# A lower bound from separate bonds, with squares for the couplings between them: 8 electrons in 6 orbitals of vinyl acetate with its C4–C5 bond stretched to 3.40 Å

Vinyl acetate (C₄H₆O₂, SMILES C=COC(C)=O, with its heavy atoms numbered from the left), with its C4–C5 bond stretched from 1.50 to 3.40 Å. Bond lengths in Å: C5–H11 1.09. We keep 8 electrons in 6 atom-centred combinations of RHF/6-31G orbitals, and freeze the other 38. They are 1 = sp(O6), 2 = sp(C5→H11), 3 = s(H11), 4 = p(O6), 5 = sp(C4→C5), 6 = p(C5→C4). Only the Coulomb integrals (pp|qq) and the larger exchange integrals (pq|pq) are kept, and the mean field of the others is included in h. Off-diagonal elements of h that are smaller than 20 millihartree are dropped.

H = Σ h_pq E_pq + ½ Σ (pq|rs) (E_pq E_rs − δ_qr E_ps), where E_pq = a†_p↑ a_q↑ + a†_p↓ a_q↓. It is defined by these rounded integrals, in millihartree, with h_pq = h_qp and (pq|rs) = (qp|rs) = (rs|pq). Any others are zero.
h11 = −3665, h22 = −2168, h33 = −1777, h44 = −3291, h55 = −2471, h66 = −2097, h15 = 28, h16 = −30, h23 = −402, h26 = −37, h36 = 31, h45 = −99, h46 = 27, h56 = −71
(11|11) = 883, (11|22) = 116, (11|33) = 103, (11|44) = 712, (11|55) = 282, (11|66) = 137, (22|22) = 794, (22|33) = 492, (22|44) = 126, (22|55) = 183, (22|66) = 556, (33|33) = 826, (33|44) = 110, (33|55) = 153, (33|66) = 346, (44|44) = 744, (44|55) = 324, (44|66) = 149, (55|55) = 674, (55|66) = 220, (66|66) = 546
(14|14) = 106, (26|26) = 58

Proved bounds are rounded outwards, the gaps between them come from the printed numbers, and a number after “at most” is rounded up. Means, estimates and other approximate numbers below are rounded one at a time, so a list of them can miss its exact total in the last digit, and one that shows as zero may just be small. The bounds and gains that are used to compare choices come from unrounded coefficients, so a proof with rounded ones can differ from them. Choices that are combined are tuned again together, so their gains do not simply add.

The aim is to bound the lowest energy E of 8 electrons from below, while solving nothing larger than two orbitals. Write E12 for E_pq with p = 1 and q = 2, n1 = E11, T12 = E12 + E21, d1 = n1 (n1 − 1)/2 for double occupation, and |X|² = X†X.

An exchange integral K = (pq|pq) contributes −½ K n_p n_q − 2K S_p·S_q + K P_pq to H, where S_p is the spin in orbital p and P_pq = (E_pq² + E_qp²)/2 moves a pair. Between fragments, count its first term as part of the Coulomb repulsion.

## Choosing the fragments

Keep together pairs of orbitals that form bonds in the Hartree–Fock state, and give each fragment the number of electrons that it has there, rounded:
A: orbital 1, with two electrons
B: orbitals 2 and 3, joined by h23 = −402, with two electrons
C: orbital 4, with two electrons
F: orbitals 5 and 6, joined by h56 = −71, with two electrons
Solving each bond in the mean field of the rest gives occupations near m = (2, 1.1, 0.9, 2, 1.1, 0.9). The potential that these put on each orbital from the other fragments is (1971.8, 1159.6, 905.7, 2046.1, 1551, 1463.1). Measure each fragment's excess of electrons Q, and each bond's dipole D, from them:
QA = n1 − 2, QB = n2 + n3 − 2, QC = n4 − 2, QF = n5 + n6 − 2
DB = (n2 − n3)/2 − 0.1, DF = (n5 − n6)/2 − 0.1

Then, with the mean field's double counting as the constant,
H = −6574.69 + HA + HB + HC + HF + W + 28 T15 − 30 T16 − 37 T26 + 31 T36 − 99 T45 + 27 T46 − 212 S1·S4 + 106 P14 − 116 S2·S6 + 58 P26
HA = −1693.2 n1 + 883 d1
HB = −1008.4 n2 − 871.3 n3 + 794 d2 + 826 d3 + 492 n2 n3 − 402 T23
HC = −1244.9 n4 + 744 d4
HF = −920 n5 − 633.9 n6 + 674 d5 + 546 d6 + 220 n5 n6 − 71 T56
W = 109.5 QA QB + 659 QA QC + 209.5 QA QF + 13 QA DB + 145 QA DF + 118 QB QC + 302.25 QB QF − 268.5 QB DF + 236.5 QC QF + 16 QC DB + 175 QC DF + 105.5 QF DB − 151 DB DF

## A trial state

Each bond's lowest singlet comes from a 3 × 3 matrix. With the electrons created in the order of their orbitals, up before down, the fragments' states are close to
φA = |2⟩, with ⟨HA⟩ ≈ −2503.4
φB = 48|20⟩ + 50|↑↓⟩ − 50|↓↑⟩ + 35|02⟩, with ⟨HB⟩ ≈ −2057.9 and ⟨DB²⟩ ≈ 0.40
φC = |2⟩, with ⟨HC⟩ ≈ −1745.8
φF = 32|20⟩ + 50|↑↓⟩ − 50|↓↑⟩ + 10|02⟩, with ⟨HF⟩ ≈ −1393.2 and ⟨DF²⟩ ≈ 0.16
From the unrounded means, their product Φ has an energy of about −14275.2. Mixing in a little of what the couplings do to it, in amounts that are tuned numerically with the whole of H, gives
ψ = (1 + 0.09 DB DF + 0.05 E26 − 0.04 E36 − 0.06 E51 + 0.37 E54 + 0.03 E61 − 0.06 E64) Φ
and summing exactly over its determinants shows that E ≤ −14329.6.

## A first bound

Each T lies between −2 and 2, so the hops between fragments contribute at least −504. Each P_pq − 2 S_p·S_q is at least −1, as its two parts act on different occupations, so the exchange contributes at least −164. W has only cross terms, and since 2xy ≥ −x² − y², it becomes a sum of squares once enough of each Q² and D² is added. What is added is subtracted from that fragment's Hamiltonian. The amounts are tuned numerically. A Q² costs nothing so long as the fragment still prefers its own number of electrons, but a D² costs its mean value, so the tuning keeps those small.

Completing squares exactly, with the last Q eliminated, confirms that
W + 531 QA² + 429 QB² + 314 QC² + 195 QF² + 92 DB² + 176 DF² ≥ 0.
Subtract from each fragment's Hamiltonian all the terms that were added for it to complete squares, and also μQ, with μ = −184, which changes nothing as the Q add up to zero. Its lowest levels with each number of electrons, rounded down, are then these.

| fragment | 0 | 1 | 2 | 3 | 4 |
| --- | --- | --- | --- | --- | --- |
| A | −2492.0 | −2408.2 | −2503.4 | none | none |
| B | −2085.0 | −1983.2 | −2096.0 | −1703.5 | −1520.4 |
| C | −1624.0 | −1742.9 | −1745.8 | none | none |
| F | −1149.8 | −1345.9 | −1435.4 | −1431.6 | −1421.6 |

Adding the lowest of each gives E ≥ −6574.69 − 504 − 164 − 2503.4 − 2096 − 1745.8 − 1435.4 = −15023.29.

The lower bound is at most 693.7 below the upper bound. Evaluating each nonnegative part in ψ shows where that slack lies.

| part | slack |
| --- | --- |
| the bound on the hops | 416.7 |
| the bound on the exchange | 164.0 |
| the quadratic form | 96.3 |
| fragment A, above its lowest level | 0.5 |
| fragment B, above its lowest level | 3.0 |
| fragment C, above its lowest level | 0.4 |
| fragment F, above its lowest level | 12.7 |
| rounding of the total and of the rows above | 0.1 |

## What to improve

The couplings lower the energy from Φ to ψ by only about 54.4, as they act at second order, while this bound pays for them at first order. The cure is to use squares whose large part gives zero on Φ.

For the hops, it may help to use each bond's bonding and antibonding orbitals, which are nearly full and nearly empty unless the bond is stretched. Name them after the bond, with a star for antibonding. Before normalizing, simple ones are
B = (1, 1) and B* = (1, −1) on orbitals 2 and 3, with ⟨nB*⟩ ≈ 0.03 in φB
F = (4, 3) and F* = (3, −4) on orbitals 5 and 6, with ⟨nF*⟩ ≈ 0.30 in φF
Between the normalized orbitals, the hops are
4.4 T(1, F) + 40.8 T(1, F*) − (18/√50) T(B, F) + (24/√50) T(B, F*) − (204/√50) T(B*, F) + (272/√50) T(B*, F*) − 63 T(4, F) − 81 T(4, F*)

With the best coefficients, better squares would gain this much (computed, not proved).

| better squares for | gain |
| --- | --- |
| the hops as they stand | 350.7 |
| the hops in terms of bonding and antibonding orbitals | 351.0 |
| the exchange | 146.7 |
| the dipoles | 63.6 |

Combined with the exchange and the dipoles, the two ways of treating the hops would gain about 537.4 and 528.7 in all, when tuned together. Treat the hops as they stand, the exchange and the dipoles.

Besides rounding, two things can make a proof fall short: its tuning leaves safety margins, and it doesn't split a coupling between two fragments if either unrounded part would be under a fifth of it.

## Squares for the charge transfer

Let [Q > 0] and [Q < 0] project on too many and too few electrons in the fragment of orbital p. Removing an electron from p either starts from Q > 0 or ends at Q < 0, so, summing over spin,
|α a_p [Q > 0] + τ a_q|²/α + |α′ a_p† [Q < 0] − τ a_q†|²/α′ = τ T_pq + α n_p [Q > 0] + (τ²/α) n_q + α′ (2 − n_p) [Q < 0] + (τ²/α′)(2 − n_q).
The terms with α and α′ act only on ionized fragments, whose levels have room to come down. A hop's coefficient can be split into a part τ for each of its ends, to use the room in both fragments. With tuned values, and rounding up,
28 T15 + 56(2 − n1) [QA < 0] + 14(2 − n5) ≥ 0
−30 T16 + 72(2 − n1) [QA < 0] + 12.5(2 − n6) ≥ 0
−37 T26 + 91 n2 [QB > 0] + 15.1 n6 + 106(2 − n2) [QB < 0] + 13(2 − n6) ≥ 0
31 T36 + 81 n3 [QB > 0] + 11.9 n6 + 75(2 − n3) [QB < 0] + 12.9(2 − n6) ≥ 0
−99 T45 + 101(2 − n4) [QC < 0] + 97.1(2 − n5) ≥ 0
27 T46 + 33.1(2 − n4) [QC < 0] + 22.1(2 − n6) ≥ 0

## Squares for the exchange

The spin S_p of one orbital in a bond turns the bond's singlet into its triplet. So does the anti-Hermitian spin current S_pq − S_qp, where S_pq = ½ a_p† σ a_q with σ the Pauli matrices. A combination Y of the two annihilates the singlet if, apart from its sign, the current's coefficient is the covalent amplitude divided by the sum of the ionic ones. Rounding that gives
Y2 = S2 − 0.6(S23 − S32)

The spin of a filled or empty orbital gives zero on Φ as it is, so there Y_p = S_p. For a spin S_r in another fragment, summing over components, |α Y_p + ½ τ S_r|²/α = τ S_p·S_r + α |Y_p|² + (τ²/4α) S_r², and α can grow until an excited level of p's fragment comes down to its ground state. With tuned values, and rounding up,
−106 S1·S4 + 105 S1² + 26.8 S4² ≥ 0
−106 S1·S4 + 26.8 S4² + 105 S1² ≥ 0
−116 S2·S6 + 189|Y2|² + 17.8 S6² ≥ 0

Removing a pair from orbital p, with b_p = a_p↓ a_p↑, either starts from Q > 0 in its fragment or ends at Q < −1. With brackets for the projectors on these, and e_p = 1 − n_p + d_p for an empty orbital, the squares |α b_p [Q > 0] + τ b_q|²/α + |α′ b_p† [Q < −1] + τ b_q†|²/α′ give, after rounding up,
53 P14 + 35 e1 [QA < −1] + 80.3 e4 ≥ 0
53 P14 + 80.3 e4 [QC < −1] + 35 e1 ≥ 0
58 P26 + 104 d2 [QB > 0] + 32.4 d6 + 278 e2 [QB < −1] + 12.2 e6 ≥ 0

## Squares for the dispersion

Give half of each product of two dipoles to each of its bonds. The terms of W with a dipole are then Σ D V, where the fields are
VB = 13 QA + 16 QC + 105.5 QF − 75.5 DF
VF = 145 QA − 268.5 QB + 175 QC − 75.5 DB
D doesn't vanish on a bond's state φ, but the anti-Hermitian current E_pq − E_qp excites φ in nearly the same way. So R = D + y (E_pq − E_qp) nearly annihilates it, when y minimizes the length of Rφ:
RB = DB − 0.41(E23 − E32), with ⟨|RB|²⟩ ≈ 0.001 in φB
RF = DF − 0.2(E56 − E65), with ⟨|RF|²⟩ ≈ 0.026 in φF
The current drops out of the cross term of the square w |R + V/2w|² = w |R|² + D V + V²/4w, because it commutes with V. That replaces D V by −V²/4w, a polarization energy, and subtracts w |R|² from the bond's Hamiltonian. So w can grow until that brings one of the bond's other levels down to φ. Tuning all the coefficients together gives w = 439 for B and w = 226 for F. What is left of W is its terms with two Q, which we call W′.

## The improved bound

Completing squares exactly, with the last Q eliminated, confirms that
W′ − VB²/1756 − VF²/904 + 467 QA² + 325 QB² + 270 QC² + 123 QF² + 16 DB² + 11 DF² ≥ 0.
Subtract from each fragment's Hamiltonian all the terms that were added for it to complete squares, and also μQ, with μ = −53, which changes nothing as the Q add up to zero. Its lowest levels with each number of electrons, rounded down, are then these.

| fragment | 0 | 1 | 2 | 3 | 4 |
| --- | --- | --- | --- | --- | --- |
| A | −2300.0 | −2498.7 | −2503.4 | none | none |
| B | −2050.6 | −2061.2 | −2066.1 | −2060.9 | −1818.0 |
| C | −1614.8 | −1742.2 | −1745.8 | none | none |
| F | −955.8 | −1391.4 | −1602.1 | −1597.5 | −1482.6 |

Adding the lowest of each gives E ≥ −6574.69 − 2503.4 − 2066.1 − 1745.8 − 1602.1 = −14492.09.

The lower bound is at most 162.5 below the upper bound. Evaluating each nonnegative part in ψ shows where that slack lies.

| part | slack |
| --- | --- |
| the squares for T15 | 7.3 |
| the squares for T16 | 10.5 |
| the squares for T26 | 26.0 |
| the squares for T36 | 23.1 |
| the squares for T45 | 25.2 |
| the squares for T46 | 14.0 |
| the squares for S1·S4 | 6.1 |
| the squares for P14 | 0.0 |
| the squares for S2·S6 | 11.1 |
| the squares for P26 | 2.9 |
| the square with RB | 1.3 |
| the square with RF | 7.5 |
| the quadratic form | 22.8 |
| fragment A, above its lowest level | 0.0 |
| fragment B, above its lowest level | 1.3 |
| fragment C, above its lowest level | 0.5 |
| fragment F, above its lowest level | 2.8 |
| rounding of the total and of the rows above | 0.1 |

## Result

So, rounding outwards, −14492.1 ≤ E ≤ −14329.6 is proved for this Hamiltonian. The window is 162.5 millihartree wide. Diagonalizing in floating point gives E ≈ −14334.0, which isn't part of the proof.

# The same method for 8 electrons in 6 orbitals of vinyl acetate with its C4–C5 bond stretched to 2.00 Å

Vinyl acetate (C₄H₆O₂, SMILES C=COC(C)=O, with its heavy atoms numbered from the left), with its C4–C5 bond stretched from 1.50 to 2.00 Å. Bond lengths in Å: C5–H11 1.09. We keep 8 electrons in 6 atom-centred combinations of RHF/6-31G orbitals, and freeze the other 38. They are 1 = sp(O6), 2 = sp(C5→H11), 3 = s(H11), 4 = p(O6), 5 = sp(C4→C5), 6 = sp(C5→C4). Only the Coulomb integrals (pp|qq) and the larger exchange integrals (pq|pq) are kept, and the mean field of the others is included in h. Off-diagonal elements of h that are smaller than 20 millihartree are dropped.

H = Σ h_pq E_pq + ½ Σ (pq|rs) (E_pq E_rs − δ_qr E_ps), where E_pq = a†_p↑ a_q↑ + a†_p↓ a_q↓. It is defined by these rounded integrals, in millihartree, with h_pq = h_qp and (pq|rs) = (qp|rs) = (rs|pq). Any others are zero.
h11 = −3820, h22 = −2555, h33 = −2019, h44 = −3473, h55 = −2854, h66 = −2589, h15 = 38, h16 = −21, h23 = −403, h25 = −32, h26 = −49, h35 = −31, h45 = −112, h46 = 26, h56 = −212
(11|11) = 880, (11|22) = 163, (11|33) = 136, (11|44) = 717, (11|55) = 297, (11|66) = 186, (22|22) = 787, (22|33) = 491, (22|44) = 179, (22|55) = 307, (22|66) = 601, (33|33) = 824, (33|44) = 147, (33|55) = 227, (33|66) = 361, (44|44) = 754, (44|55) = 342, (44|66) = 207, (55|55) = 762, (55|66) = 383, (66|66) = 658
(14|14) = 108, (26|26) = 62

The aim is to bound the lowest energy E of 8 electrons from below, while solving nothing larger than two orbitals.

## Choosing the fragments

Keep together pairs of orbitals that form bonds in the Hartree–Fock state, and give each fragment the number of electrons that it has there, rounded:
A: orbital 1, with two electrons
B: orbitals 2 and 3, joined by h23 = −403, with two electrons
C: orbital 4, with two electrons
F: orbitals 5 and 6, joined by h56 = −212, with two electrons
Solving each bond in the mean field of the rest gives occupations near m = (2, 1.1, 0.9, 2, 1.1, 0.9). The potential that these put on each orbital from the other fragments is (2121.8, 1534.7, 1140.6, 2217.7, 1820, 1737.9). Measure each fragment's excess of electrons Q, and each bond's dipole D, from them:
QA = n1 − 2, QB = n2 + n3 − 2, QC = n4 − 2, QF = n5 + n6 − 2
DB = (n2 − n3)/2 − 0.1, DF = (n5 − n6)/2 − 0.1

Then, with the mean field's double counting as the constant,
H = −7479.91 + HA + HB + HC + HF + W + 38 T15 − 21 T16 − 32 T25 − 49 T26 − 31 T35 − 112 T45 + 26 T46 − 216 S1·S4 + 108 P14 − 124 S2·S6 + 62 P26
HA = −1698.2 n1 + 880 d1
HB = −1020.3 n2 − 878.4 n3 + 787 d2 + 824 d3 + 491 n2 n3 − 403 T23
HC = −1255.3 n4 + 754 d4
HF = −1034 n5 − 851.1 n6 + 762 d5 + 658 d6 + 383 n5 n6 − 212 T56
W = 149.5 QA QB + 663 QA QC + 241.5 QA QF + 27 QA DB + 111 QA DF + 163 QB QC + 366.25 QB QF − 198.5 QB DF + 274.5 QC QF + 32 QC DB + 135 QC DF + 144.5 QF DB − 129 DB DF

## A trial state

Each bond's lowest singlet comes from a 3 × 3 matrix. With the electrons created in the order of their orbitals, up before down, the fragments' states are close to
φA = |2⟩, with ⟨HA⟩ ≈ −2516.4
φB = 49|20⟩ + 50|↑↓⟩ − 50|↓↑⟩ + 35|02⟩, with ⟨HB⟩ ≈ −2082.2 and ⟨DB²⟩ ≈ 0.40
φC = |2⟩, with ⟨HC⟩ ≈ −1756.6
φF = 43|20⟩ + 50|↑↓⟩ − 50|↓↑⟩ + 28|02⟩, with ⟨HF⟩ ≈ −1802.0 and ⟨DF²⟩ ≈ 0.33
From the unrounded means, their product Φ has an energy of about −15637.3. Mixing in a little of what the couplings do to it, in amounts that are tuned numerically with the whole of H, gives
ψ = (1 + 0.07 DB DF + 0.01 E25 + 0.04 E26 + 0.01 E35 − 0.05 E51 + 0.02 E52 + 0.02 E53 + 0.2 E54 + 0.02 E61 + 0.02 E62 − 0.06 E64) Φ
and summing exactly over its determinants shows that E ≤ −15677.2.

## A first bound

Each T lies between −2 and 2, so the hops between fragments contribute at least −618. Each P_pq − 2 S_p·S_q is at least −1, as its two parts act on different occupations, so the exchange contributes at least −170.

Completing squares exactly, with the last Q eliminated, confirms that
W + 598 QA² + 498 QB² + 408 QC² + 280 QF² + 88 DB² + 116 DF² ≥ 0.
Subtract from each fragment's Hamiltonian all the terms that were added for it to complete squares, and also μQ, with μ = −55, which changes nothing as the Q add up to zero. Its lowest levels with each number of electrons, rounded down, are then these.

| fragment | 0 | 1 | 2 | 3 | 4 |
| --- | --- | --- | --- | --- | --- |
| A | −2502.0 | −2351.2 | −2516.4 | none | none |
| B | −2102.9 | −1933.0 | −2118.7 | −1937.5 | −2105.3 |
| C | −1742.0 | −1718.3 | −1756.6 | none | none |
| F | −1231.2 | −1534.3 | −1842.8 | −1820.7 | −1829.4 |

Adding the lowest of each gives E ≥ −7479.91 − 618 − 170 − 2516.4 − 2118.7 − 1756.6 − 1842.8 = −16502.41.

The lower bound is at most 825.3 below the upper bound.

| part | slack |
| --- | --- |
| the bound on the hops | 549.2 |
| the bound on the exchange | 170.0 |
| the quadratic form | 96.4 |
| fragment A, above its lowest level | 0.7 |
| fragment B, above its lowest level | 1.7 |
| fragment C, above its lowest level | 2.2 |
| fragment F, above its lowest level | 5.0 |
| rounding of the total and of the rows above | 0.1 |

## What to improve

The couplings lower the energy from Φ to ψ by only about 39.9, as they act at second order, while this bound pays for them at first order.

For the hops, it may help to use each bond's bonding and antibonding orbitals, which are nearly full and nearly empty unless the bond is stretched. Before normalizing, simple ones are
B = (1, 1) and B* = (1, −1) on orbitals 2 and 3, with ⟨nB*⟩ ≈ 0.03 in φB
F = (4, 3) and F* = (3, −4) on orbitals 5 and 6, with ⟨nF*⟩ ≈ 0.07 in φF
Between the normalized orbitals, the hops are
17.8 T(1, F) + 39.6 T(1, F*) − (399/√50) T(B, F) + (7/√50) T(B, F*) − (151/√50) T(B*, F) + (193/√50) T(B*, F*) − 74 T(4, F) − 88 T(4, F*)

With the best coefficients, better squares would gain this much (computed, not proved).

| better squares for | gain |
| --- | --- |
| the hops as they stand | 421.2 |
| the hops in terms of bonding and antibonding orbitals | 515.0 |
| the exchange | 155.1 |
| the dipoles | 70.2 |

Combined with the exchange and the dipoles, the two ways of treating the hops would gain about 649.0 and 732.6 in all, when tuned together. Treat the hops in terms of bonding and antibonding orbitals, the exchange and the dipoles.

## Squares for the hops that Pauli's principle blocks

A hop τ T between two nearly full orbitals p and q can hardly act. Summing over spin, |α a_p† − τ a_q†|²/α = τ T_pq + α (2 − n_p) + (τ²/α)(2 − n_q), in which both new terms nearly vanish on Φ. Between two nearly empty orbitals, use |α a_p + τ a_q|²/α in the same way. With α tuned, and rounding up,
17.8 T(1, F) + 25(2 − n1) + 12.7(2 − nF) ≥ 0
−(399/√50) T(B, F) + 77.1(2 − nB) + 41.3(2 − nF) ≥ 0
(193/√50) T(B*, F*) + 45.4 nB* + 16.5 nF* ≥ 0
−74 T(4, F) + 51.7(2 − n4) + 106(2 − nF) ≥ 0

## Squares for the charge transfer

With tuned values, and rounding up,
39.6 T(1, F*) + 189(2 − n1) [QA < 0] + 8.3(2 − nF*) ≥ 0
(7/√50) T(B, F*) + 1.6 nB [QB > 0] + 0.7 nF* + 25(2 − nB) [QB < 0] + 0.1(2 − nF*) ≥ 0
−(34/√50) T(B*, F) + 23 nB* [QB > 0] + 1.1 nF + 36(2 − nB*) [QB < 0] + 0.7(2 − nF) ≥ 0
−(117/√50) T(B*, F) + 8.9 nF [QF > 0] + 31 nB* + 269(2 − nF) [QF < 0] + 1.1(2 − nB*) ≥ 0
−88 T(4, F*) + 209(2 − n4) [QC < 0] + 37.1(2 − nF*) ≥ 0

## Squares for the exchange

The spin S_p of one orbital in a bond turns the bond's singlet into its triplet. So does the anti-Hermitian spin current S_pq − S_qp, where S_pq = ½ a_p† σ a_q with σ the Pauli matrices. A combination Y of the two annihilates the singlet if, apart from its sign, the current's coefficient is the covalent amplitude divided by the sum of the ionic ones. Rounding that gives
Y2 = S2 − 0.6(S23 − S32)

With tuned values, and rounding up,
−108 S1·S4 + 108 S1² + 27 S4² ≥ 0
−108 S1·S4 + 27 S4² + 108 S1² ≥ 0
−124 S2·S6 + 322|Y2|² + 12 S6² ≥ 0

Removing a pair from orbital p, with b_p = a_p↓ a_p↑, either starts from Q > 0 in its fragment or ends at Q < −1. With brackets for the projectors on these, and e_p = 1 − n_p + d_p for an empty orbital, the squares |α b_p [Q > 0] + τ b_q|²/α + |α′ b_p† [Q < −1] + τ b_q†|²/α′ give
54 P14 + 31.4 e1 [QA < −1] + 93.1 e4 ≥ 0
54 P14 + 93.1 e4 [QC < −1] + 31.4 e1 ≥ 0
62 P26 + 136 d2 [QB > 0] + 28.3 d6 + 637 e2 [QB < −1] + 6.1 e6 ≥ 0

## Squares for the dispersion

The terms of W with a dipole are then Σ D V, where the fields are
VB = 27 QA + 32 QC + 144.5 QF − 64.5 DF
VF = 111 QA − 198.5 QB + 135 QC − 64.5 DB
D doesn't vanish on a bond's state φ, but the anti-Hermitian current E_pq − E_qp excites φ in nearly the same way. So R = D + y (E_pq − E_qp) nearly annihilates it, when y minimizes the length of Rφ:
RB = DB − 0.41(E23 − E32), with ⟨|RB|²⟩ ≈ 0.002 in φB
RF = DF − 0.35(E56 − E65), with ⟨|RF|²⟩ ≈ 0.004 in φF
Tuning all the coefficients together gives w = 308 for B and w = 196 for F.

## The improved bound

Completing squares exactly, with the last Q eliminated, confirms that
W′ − VB²/1232 − VF²/784 + 500 QA² + 322 QB² + 260 QC² + 180 QF² + 10 DB² + 11 DF² ≥ 0.
Subtract from each fragment's Hamiltonian all the terms that were added for it to complete squares, and also μQ, with μ = 63, which changes nothing as the Q add up to zero. Its lowest levels with each number of electrons, rounded down, are then these.

| fragment | 0 | 1 | 2 | 3 | 4 |
| --- | --- | --- | --- | --- | --- |
| A | −2364.8 | −2511.2 | −2516.4 | none | none |
| B | −2080.6 | −1968.7 | −2096.4 | −2091.5 | −1977.6 |
| C | −1621.6 | −1753.5 | −1756.6 | none | none |
| F | −1552.6 | −1917.4 | −1923.3 | −1920.1 | −1749.0 |

Adding the lowest of each gives E ≥ −7479.91 − 2516.4 − 2096.4 − 1756.6 − 1923.3 = −15772.61.

The lower bound is at most 95.5 below the upper bound.

| part | slack |
| --- | --- |
| the squares for T(1, F) | 0.7 |
| the squares for T(1, F*) | 9.5 |
| the squares for T(B, F) | 4.7 |
| the squares for T(B, F*) | 0.3 |
| the squares for T(B*, F) | 5.2 |
| the squares for T(B*, F*) | 3.2 |
| the squares for T(4, F) | 5.7 |
| the squares for T(4, F*) | 25.3 |
| the squares for S1·S4 | 3.0 |
| the squares for P14 | 0.0 |
| the squares for S2·S6 | 6.0 |
| the squares for P26 | 4.7 |
| the square with RB | 1.7 |
| the square with RF | 3.0 |
| the quadratic form | 13.6 |
| fragment A, above its lowest level | 0.0 |
| fragment B, above its lowest level | 3.4 |
| fragment C, above its lowest level | 0.2 |
| fragment F, above its lowest level | 5.2 |
| rounding of the total and of the rows above | 0.1 |

## Result

So, rounding outwards, −15772.7 ≤ E ≤ −15677.2 is proved for this Hamiltonian. The window is 95.5 millihartree wide. Diagonalizing in floating point gives E ≈ −15680.3, which isn't part of the proof.